The electron repulsion of H₂AlSH from energy bounds alone

H₂AlSH has a symmetric H₂Al–S unit in the yz plane, with z pointing from Al to S, and H′ turned about z by τ from the +y side. It has Al–H = 1.58 Å, Al–S = 2.20 Å, S–H′ = 1.35 Å, ∠HAlS = 118°, ∠AlSH′ = 95° and τ = 0°. Ĥ is the Coulomb Hamiltonian of 8 electrons (24 more are frozen) in 8 orbitals: 11a′² 12a′² 13a′² 3a″² of Hartree–Fock (RHF) in cc-pVDZ, and the span of their 4 most occupied MP2 natural virtuals. Its rounded integrals define a finite-basis problem, not the continuum one. Energies are in mEh, with totals counted from E(RHF) = −641.228 Eh. The Fock levels are 11a′ −529 (47% on S), 12a′ −442 (63% on H), 13a′ −420 (63% on S), 3a″ −383 (94% on S), 14a′ 334, 4a″ 476, 15a′ 492 and 16a′ 616. Percentages are uncertified weights of orbitals on sets of like atoms and, below, of vectors in excitations i → a of the RHF determinant (only the largest are listed).

ψ is the lowest of 924 ¹A′ states (in Cs), and A is the electron repulsion, Σ1/r_ij over pairs of the 8 active electrons (in Eh). Operators are projected on these states. Enclose ⟨A⟩ in ψ from the concavity of the lowest energy of Ĥ + λA, using a sharp floor under the second level and these trial states, found anew at each λ in fixed orbitals: Ritz vectors in the Hartree–Fock determinant's Krylov spaces. Bounds are rounded outwards. Widths are taken from the printed bounds; other table entries, intermediate steps and diagnostics use unrounded values.

As exceptions, the worked example's bounds on ⟨A⟩, its δ, each λ* and ratios quoted in the text come from the printed numbers. The Ritz bound U is rounded up, and Temple's L down.

The RHF value is 7.71. A's spectrum lies between A₋ = 7.24 and A₊ = 12.74. With ψ as a trial state, the lowest ¹A′ level of Ĥ + λ(A − 7.71) obeys E₀(λ) ≤ E₀(0) + λ(⟨A⟩ − 7.71). So ⟨A⟩ is enclosed by a Ritz bound U ≥ E₀(0) and Temple's L = E − σ²/(β − E) ≤ E₀(±λ), where E and σ are a trial state's mean energy and spread. β is the second level (at λ = 0, 81% 13a′ → 14a′) rounded down, and is proved by an untimed Cholesky factorization after lifting the lowest state. λ is in mEh per Eh.

Krylov 4 (4 functions) has U = −48.214. At λ = 50, L = −52.6976 − 15.263²/(430 + 52.6976) ≈ −53.181, so ⟨A⟩ ≥ 7.71 + (−53.181 + 48.214)/50 ≈ 7.610. At λ = −50, L = −44.4585 − 12.855²/(431 + 44.4585) ≈ −44.807, so ⟨A⟩ ≤ 7.71 + (−48.214 + 44.807)/50 ≈ 7.642.
λ | E | σ | β | L | ⟨A⟩
−200 | −38.114 | 13.8 | 418 | −38.532 | ≤ 7.662
−100 | −41.483 | 13.0 | 431 | −41.842 | ≤ 7.647
−50 | −44.458 | 12.9 | 431 | −44.807 | ≤ 7.642
−20 | −46.622 | 13.1 | 431 | −46.984 | ≤ 7.649
−10 | −47.403 | 13.3 | 431 | −47.774 | ≤ 7.666
0 | −48.214 | 13.5 | 431 | −48.597 | –
10 | −49.054 | 13.8 | 431 | −49.451 | ≥ 7.586
20 | −49.923 | 14.1 | 431 | −50.337 | ≥ 7.603
50 | −52.698 | 15.3 | 430 | −53.181 | ≥ 7.610
100 | −57.863 | 17.9 | 428 | −58.524 | ≥ 7.606
200 | −70.083 | 25.0 | 423 | −71.349 | ≥ 7.594

Summed over excited states, the uncertified curvature −E₀″(0) is χ = 2×0.215²/704 (51% 13a′ → 15a′) + 2×0.110²/725 (66% 12a′ → 15a′) + 2×0.0857²/735 (46% 13a′ → 16a′) + 2×0.118²/829 (50% 11a′ → 15a′) + … ≈ 0.000298. If the uncertainty δ = U − L(0) = 0.383 and χ stayed constant, ±λ would give a width of 2δ/λ + χλ, which is least, 0.030, at λ* = √(0.766/0.000298) ≈ 51. Of the actual 0.032, rounding aside, about 48% comes from curvature, 40% from the errors of L and the rest from the error of U.

For each trial space, trying round λ in a range set by λ*, the excitation gap and A's spread, and with the width in units of 0.0821, the distance from RHF's 7.7093 to the uncertified true 7.6272:
trial | dimension | ms each | δ | λ* | best λ tried | lower | upper | width
RHF | 1 | <0.1 | 160 | 1000 | ±500 | A₋ | 8.2 | 12
Krylov 2 | 2 | 2 | 8.1 | 230 | ±200 | 7.52 | 7.70 | 2.2
Krylov 4 | 4 | 4 | 0.38 | 51 | ±50 | 7.610 | 7.642 | 0.39
Krylov 6 | 6 | 5 | 0.042 | 17 | ±20 | 7.622 | 7.633 | 0.13
Krylov 8 | 8 | 7 | 0.0041 | 5.2 | ±5 | 7.6256 | 7.6288 | 0.039

From Krylov 4 to Krylov 8, δ shrinks 93-fold and the width 10-fold. The RHF value, 7.70934, is first excluded by Krylov 2, and Krylov 8 proves that correlation in this space lowers ⟨A⟩ by 0.0805 to 0.0838 Eh.

Varying Al–S, with new orbitals, Krylov 8 gives:
Al–S | RHF value | β − U | δ | λ | lower | upper
1.90 Å | 7.686 | 520 | 0.0014 | ±5 | 7.6123 | 7.6138
2.20 Å | 7.709 | 479 | 0.0041 | ±5 | 7.6256 | 7.6288
2.60 Å | 7.824 | 434 | 0.0067 | ±5 | 7.7263 | 7.7319

So ⟨A⟩ rises at each step from 1.90 Å to 2.60 Å.